# A lower bound that keeps the on-site repulsion, by freezing one spin at a time: the π electrons of the radical cation of oxirene with its C1–O bond stretched to 1.60 Å

C₂H₂O⁺, the radical cation of oxirene (SMILES C1=CO1, with its heavy atoms numbered from the left), with its C1–O bond stretched from 1.37 to 1.60 Å. Bond lengths in Å: C1–C2 1.34; C2–O 1.29. We keep 3 electrons in 3 atom-centred combinations of ROHF/cc-pVDZ orbitals of the doublet, and freeze the other 18. They are 1 = p(C1), 2 = p(C2), 3 = p(O). Only the Coulomb integrals (pp|qq) are kept, and the mean field of the others is included in h.

H = Σ h_pq E_pq + ½ Σ (pq|rs) (E_pq E_rs − δ_qr E_ps), where E_pq = a†_p↑ a_q↑ + a†_p↓ a_q↓. It is defined by these rounded integrals, in units of 10 millihartree, with h_pq = h_qp and (pq|rs) = (qp|rs) = (rs|pq). Any others are zero.
h11 = −133, h22 = −138, h33 = −180, h12 = −14, h13 = −6, h23 = −14
(11|11) = 62, (11|22) = 34, (11|33) = 30, (22|22) = 65, (22|33) = 36, (33|33) = 81

Proved bounds are rounded outwards, gaps and percentages come from the printed bounds, and a number after “at most” is rounded up. Means, estimates and other approximate numbers below are rounded one at a time, so a list of them can miss its exact total in the last digit, and one that shows as zero may just be small.

The aim is to bound the lowest energy E of 3 electrons from below, by an argument whose matrices have only one row for each orbital. Write n1 = E_11, T12 = E_12 + E_21 and so on, and |A|² = A†A.

## A trial state

For an upper bound use a Gutzwiller state ψ. Start from the determinant with these molecular orbitals, given as unnormalized combinations of orbitals 1 to 3:
two electrons in (21, 22, 50)
one up electron in (50, 21, −30)
Expand it in occupations of the original orbitals, and multiply each term by g_p for every doubly occupied p, with g = (0.5, 0.85, 0.45).
Summing exactly over its 9 determinants gives, for the occupations and the main hops,
⟨n1⟩ ≈ 0.91, ⟨n2⟩ ≈ 0.69, ⟨n3⟩ ≈ 1.39, ⟨T12⟩ ≈ 1.21, ⟨T13⟩ ≈ 0.25, ⟨T23⟩ ≈ 1.25
The one-electron part of H has the mean −503.85 and the repulsion 122.06, both rounded up, so E ≤ −381.79.

## Dropping the fluctuations

Measure the charges from round values near their means, δn = n − (0.9, 0.7, 1.4), and let W = ½ Σ (pp|qq) δn_p δn_q, summed over all p and q. Then
H − W = −214.915 − 42.4 n1 − 44 n2 − 54.9 n3 − 14 T12 − 6 T13 − 14 T23
Call the matrix of this one-electron operator F. Its eigenvalues, rounded down and checked exactly, are −70.72, −42.78 and −27.81. The Coulomb matrix (pp|qq) is positive definite, so dropping W and filling the lowest levels gives Onsager's bound, E ≥ −214.915 − 2·70.72 − 42.78 = −399.135.

That is about 17.35 below the upper bound, and ⟨W⟩ in ψ accounts for 14.74 of it, because hopping keeps the charges fluctuating:
⟨δn1²⟩ ≈ 0.22, ⟨δn2²⟩ ≈ 0.36, ⟨δn3²⟩ ≈ 0.26

## How much on-site repulsion can be kept

The next argument can handle on-site terms ½ u_p δn_p², so take as much of them out of W as leaves the rest a sum of squares. Then Σ u_p c_p² can't exceed Σ (pp|qq) c_p c_q for any charges c that add up to zero. The tightest limits from moving one charge between two orbitals, along with the tightest for each orbital, are
u1 + u2 ≤ 59, u2 + u3 ≤ 74
Each unit of u_p gains about ½ ⟨δn_p²⟩, and the estimates here use unrounded values. Equal values can go up to about 29.0, for an estimated gain of 12.3. By this estimate, it is better to spend where the fluctuation is largest for its coefficient in these limits. Within the limits from every possible c, we maximize a weighted sum of the √(u_p + ū), where ū is the limit for equal values. We try weighting by the fluctuations, and then by how fast each u_p raises the next argument's bound, and keep the u with the higher bound. Tuning numerically gives
u = (33, 24, 48), with an estimated gain of 14.3.
The δn add up to zero, so eliminate δn3 from W′ = W − ½ Σ u_p δn_p² and complete the square in each of the others in turn. The weights are about 1.0 and 0.75, both positive, so W′ ≥ 0, and dropping it leaves a Hubbard model.

## Freezing one spin at a time

Let z_p = n_p − 1 and s_pσ = 2 a†_pσ a_pσ − 1, which is ±1. Then ½ u_p z_p² = Δ_p (1 + s_p↑ s_p↓), with Δ = u/4. Following Langer and Mattis, give half of this interaction to each spin. The up electrons then move in a potential ±Δ_p that the down electrons set:
K↑ = Σ M_pq (a†_p↑ a_q↑ − ½ δ_pq), with M_pq = f_pq + δ_pq Δ_p s_p↓,
and likewise for K↓. Off the diagonal, f = F. On it, f_pp = F_pp − u_p z̄_p − μ − v_p, where z̄ = z − δn is roughly the mean of z, and μ is a chemical potential, which is tuned, and usually puts zero between the filled and empty eigenvalues of f, or near a half-filled one. The terms v_p z_p are held back to cancel ones that the squares will produce, so v is adjusted to match those, both before and after the squares are rounded. Take
Δ = (8.25, 6, 12)
z̄ = (−0.1, −0.3, 0.4)
μ = −45
v = (1.6, 2.1, −7.5)
Then f has the diagonal (4.3, 6.1, −21.6). The constant gains tr F + Σ Δ + ½ Σ u z̄² + μ Σ z, and becomes −214.915 − 141.3 + 26.25 + 5.085 = −324.88. So
H ≥ K↑ + K↓ − 324.88 + 1.6 z1 + 2.1 z2 − 7.5 z3

For two vectors χ and φ, let C = Σ χ_p a_p↑ and B = Σ (Mφ)_p a_p↑. The s_p↓ commute with every a_q↑, so B†B + BB† is just |Mφ|², and the terms with six fermion operators cancel between these two squares:
|wC + B|² + |wC† − B†|² = w² |χ|² + |Mφ|² + w ([C†, B] + [B†, C])
If the χ and φ run over dual bases, the commutators add up to 4K↑. Since s² = 1, |Mφ|² = φ·Qφ + 2 Σ Δ_p φ_p (fφ)_p s_p↓, where Q = f² + Δ². So, dividing by 4w and adding the two spins,
K↑ + K↓ ≥ −Σ (w |χ|² + φ·Qφ/w)/2 − Σ r_p z_p, with r_p = Δ_p Σ φ_p (fφ)_p/w,
where the unlabelled sums run over the basis, and each member has its own w > 0. Call the first sum the cost. The lower triangle of Q, rounded, is
1: 319
2: −62, 465
3: 300, 301, 843

## Choosing the basis

The simplest choice makes χ = φ each orbital in turn, with w = √Q_pp. The cost is then about 17.8 + 21.6 + 29.0 = 68.4, which would give about −393.3 if the terms in z still cancelled. That wastes the off-diagonal part of Q. Replacing the basis vector φ⁽ᵏ⁾ by φ⁽ᵏ⁾ − x φ⁽ʲ⁾, and χ⁽ʲ⁾ by χ⁽ʲ⁾ + x χ⁽ᵏ⁾, keeps the bases dual. To second order it is best at x = Q_jk/(w_j (w_j + w_k)), where it gains Q_jk²/(2 w_j w_k (w_j + w_k)). These are the pairs with a Q_jk that is not rounded to zero, or the twelve largest if there are more, worked out from the unrounded Q.

| j, k | x | estimated gain |
| --- | --- | --- |
| 1, 2 | −0.09 | 0.13 |
| 1, 3 | 0.36 | 1.85 |
| 2, 3 | 0.28 | 1.43 |

No basis can bring the cost below the trace of √Q, which is about 63.4. That is reached when Σ w χχᵀ = √Q, so take the χ from completing squares in √Q, which to first order gives the x above. We choose the basis before the last adjustment of v, and so with a Q slightly different from the one shown. The dual vectors φ form a triangular matrix. Round it to one decimal, move entries below its diagonal by 0.1 where that lowers the cost, and drop those that gain almost nothing. The χ are then the exact duals of the φ, and are shown rounded. Each w is near √(φ·Qφ/|χ|²), and each cost (w |χ|² + φ·Qφ/w)/2 is rounded up.

| φ | χ | φ·Qφ | w | cost |
| --- | --- | --- | --- | --- |
| (1, 0, 0) | (1, −0.2, 0.42) | 318.6 | 16 | 19.69 |
| (0.2, 1, 0) | (0, 1, 0.4) | 453.3 | 20 | 22.94 |
| (−0.5, −0.4, 1) | (0, 0, 1) | 431.4 | 21 | 20.78 |

They give r ≈ (1.634, 2.069, −7.429). Since |z_p| ≤ 1, what is left of Σ (v_p − r_p) z_p is at least −0.14. Hence
E ≥ −324.88 − 19.69 − 22.94 − 20.78 − 0.14 = −388.43
which closes 62% of the gap between Onsager's bound and the upper bound.

## Where the slack is

The lower bound is at most 6.64 below the upper bound. Evaluating each nonnegative part in ψ shows where that slack lies.

| part | slack |
| --- | --- |
| W′, the repulsion that was dropped | 0.42 |
| the squares of the first row | 1.19 |
| the squares of the second row | 0.62 |
| the squares of the third row | 4.27 |
| rounding, and the leftover terms in z | 0.13 |
| rounding of the total and of the rows above | 0.01 |

## Result

So −388.43 ≤ E ≤ −381.79 is proved for this Hamiltonian. The window is 6.64 wide (about 66 millihartree). Diagonalizing in floating point gives E ≈ −381.84, which isn't part of the proof.

# The same method for one C–C σ bond and one C–H σ bond of piperidine with its C5–H15 bond stretched to 2.00 Å

Piperidine (C₅H₁₁N, SMILES C1CCNCC1, with its heavy atoms numbered from the left), with its C5–H15 bond stretched from 1.09 to 2.00 Å. Bond lengths in Å: C5–C6 1.53. We keep 4 electrons in 4 atom-centred combinations of RHF/6-31G orbitals, and freeze the other 44. They are 1 = sp(C5→C6), 2 = sp(C6→C5), 3 = sp(C5→H15), 4 = s(H15). Only the Coulomb integrals (pp|qq) and the larger exchange integrals (pq|pq) are kept, and the mean field of the others is included in h.

H = Σ h_pq E_pq + ½ Σ (pq|rs) (E_pq E_rs − δ_qr E_ps), where E_pq = a†_p↑ a_q↑ + a†_p↓ a_q↓. It is defined by these rounded integrals, in units of 10 millihartree, with h_pq = h_qp and (pq|rs) = (qp|rs) = (rs|pq). Any others are zero.
h11 = −176, h22 = −146, h33 = −160, h44 = −122, h12 = −43, h13 = −7, h14 = −2, h23 = 1, h24 = −2, h34 = −12
(11|11) = 81, (11|22) = 49, (11|33) = 59, (11|44) = 25, (22|22) = 78, (22|33) = 35, (22|44) = 20, (33|33) = 64, (33|44) = 31, (44|44) = 63
(13|13) = 6

The aim is to bound the lowest energy E of 4 electrons from below, by an argument whose matrices have only one row for each orbital.

## A trial state

For an upper bound use a Gutzwiller state ψ. Start from the determinant with these molecular orbitals, given as unnormalized combinations of orbitals 1 to 4:
two electrons in each of (17, 20, 1, 0) and (0, −1, 9, 20)
Expand it in occupations of the original orbitals, and multiply each term by g_p for every doubly occupied p, with g = (1, 0.7, 0.95, 0.3).
Summing exactly over its 36 determinants gives, for the occupations and the main hops,
⟨n1⟩ ≈ 1.01, ⟨n2⟩ ≈ 0.99, ⟨n3⟩ ≈ 0.90, ⟨n4⟩ ≈ 1.10, ⟨T12⟩ ≈ 1.96, ⟨T13⟩ ≈ 0.15, ⟨T34⟩ ≈ 1.66
The one-electron part of H has the mean −705.81 and the repulsion 232.15, both rounded up, so E ≤ −473.66.

## Dropping the fluctuations

Measure the charges from round values near their means, δn = n − (1, 1, 0.9, 1.1), and let W = ½ Σ (pp|qq) δn_p δn_q, summed over all p and q. Each exchange integral contributes ½ (pq|pq)(T_pq² − n_p − n_q) to H. Centre its square in the same way, and let
X = 3(T13 − 0.1)²
Then
H − W − X = −357.355 − 8.9 n1 − 4.5 n2 − 9.3 n3 − 11.3 n4 − 43 T12 − 6.4 T13 − 2 T14 + T23 − 2 T24 − 12 T34
Its eigenvalues, rounded down and checked exactly, are −50.59, −21.74, 1.34 and 36.97. The Coulomb matrix (pp|qq) is positive definite, so dropping W and X and filling the lowest levels gives Onsager's bound, E ≥ −357.355 − 2·50.59 − 2·21.74 = −502.015.

That is about 28.36 below the upper bound, and ⟨W⟩ in ψ accounts for 20.03 of it, because hopping keeps the charges fluctuating:
⟨δn1²⟩ ≈ 0.41, ⟨δn2²⟩ ≈ 0.41, ⟨δn3²⟩ ≈ 0.23, ⟨δn4²⟩ ≈ 0.23

## How much on-site repulsion can be kept

The next argument can handle on-site terms ½ u_p δn_p², so take as much of them out of W as leaves the rest a sum of squares. Then Σ u_p c_p² can't exceed Σ (pp|qq) c_p c_q for any charges c that add up to zero. The tightest limits from moving one charge between two orbitals, along with the tightest for each orbital, are
u1 + u2 ≤ 61, u1 + u3 ≤ 27, u3 + u4 ≤ 65
W is smallest on a pattern of charges near c = (−4, 1, 4, −1), which gives the limit 16 u1 + u2 + 16 u3 + u4 ≤ 373.
Equal values can go up to about 10.8, for an estimated gain of 7.0. Tuning numerically gives
u = (3, 43, 11, 21), with an estimated gain of 13.1.
With these values, the rest of W is smallest on a pattern of charges near c = (2, −1, −2, 1), which gives the limit 4 u1 + u2 + 4 u3 + u4 ≤ 129.
The δn add up to zero, so eliminate δn4 from W′ = W − ½ Σ u_p δn_p² and complete the square in each of the others in turn. The weights are about 35, 3.4 and 1.1, all positive, so W′ ≥ 0, and dropping it leaves a Hubbard model.

## Freezing one spin at a time

Take
Δ = (0.75, 10.75, 2.75, 5.25)
z̄ = (0, 0, −0.1, 0.1)
μ = −10
v = (0, 0.2, 0.5, −0.6)
Then f has the diagonal (1.1, 5.3, 1.3, −2.8). The constant gains tr F + Σ Δ + ½ Σ u z̄² + μ Σ z, and becomes −357.355 − 34 + 19.5 + 0.16 = −371.695. So
H ≥ K↑ + K↓ − 371.695 + 0.2 z2 + 0.5 z3 − 0.6 z4

The lower triangle of Q, rounded, is
1: 1896
2: −278, 1998
3: −34, 306, 195
4: 166, 69, 29, 187

## Choosing the basis

The simplest choice makes χ = φ each orbital in turn, with w = √Q_pp. The cost is then about 43.5 + 44.7 + 14.0 + 13.7 = 115.9, which would give about −487.6 if the terms in z still cancelled. That wastes the off-diagonal part of Q. These are the pairs with a Q_jk that is not rounded to zero, or the twelve largest if there are more, worked out from the unrounded Q.

| j, k | x | estimated gain |
| --- | --- | --- |
| 1, 2 | −0.07 | 0.22 |
| 1, 3 | −0.01 | 0.02 |
| 1, 4 | 0.07 | 0.40 |
| 2, 3 | 0.12 | 1.28 |
| 2, 4 | 0.03 | 0.07 |
| 3, 4 | 0.07 | 0.08 |

No basis can bring the cost below the trace of √Q, which is about 113.7. That is reached when Σ w χχᵀ = √Q, so take the χ from completing squares in √Q, which to first order gives the x above.

| φ | χ | φ·Qφ | w | cost |
| --- | --- | --- | --- | --- |
| (1, 0, 0, 0) | (1, −0.1, −0.01, 0.1) | 1896 | 43 | 43.98 |
| (0.1, 1, 0, 0) | (0, 1, 0.1, 0.01) | 1961 | 44 | 44.51 |
| (0, −0.1, 1, 0) | (0, 0, 1, 0.1) | 154 | 12 | 12.48 |
| (−0.1, 0, −0.1, 1) | (0, 0, 0, 1) | 168.6 | 13 | 12.99 |

They give r ≈ (−0.0454, 0.2022, 0.5181, −0.5654). Since |z_p| ≤ 1, what is left of Σ (v_p − r_p) z_p is at least −0.11. Hence
E ≥ −371.695 − 43.98 − 44.51 − 12.48 − 12.99 − 0.11 = −485.765
which closes 57% of the gap between Onsager's bound and the upper bound.

## Where the slack is

The lower bound is at most 12.11 below the upper bound.

| part | slack |
| --- | --- |
| W′, the repulsion that was dropped | 6.88 |
| X, the exchange squares | 3.00 |
| the squares of the first row | 0.71 |
| the squares of the second row | 0.13 |
| the squares of the third row | 0.88 |
| the squares of the fourth row | 0.37 |
| rounding, and the leftover terms in z | 0.13 |
| rounding of the total and of the rows above | 0.01 |

## Result

So, rounding outwards, −485.77 ≤ E ≤ −473.66 is proved for this Hamiltonian. The window is 12.11 wide (about 121 millihartree). Diagonalizing in floating point gives E ≈ −474.03, which isn't part of the proof.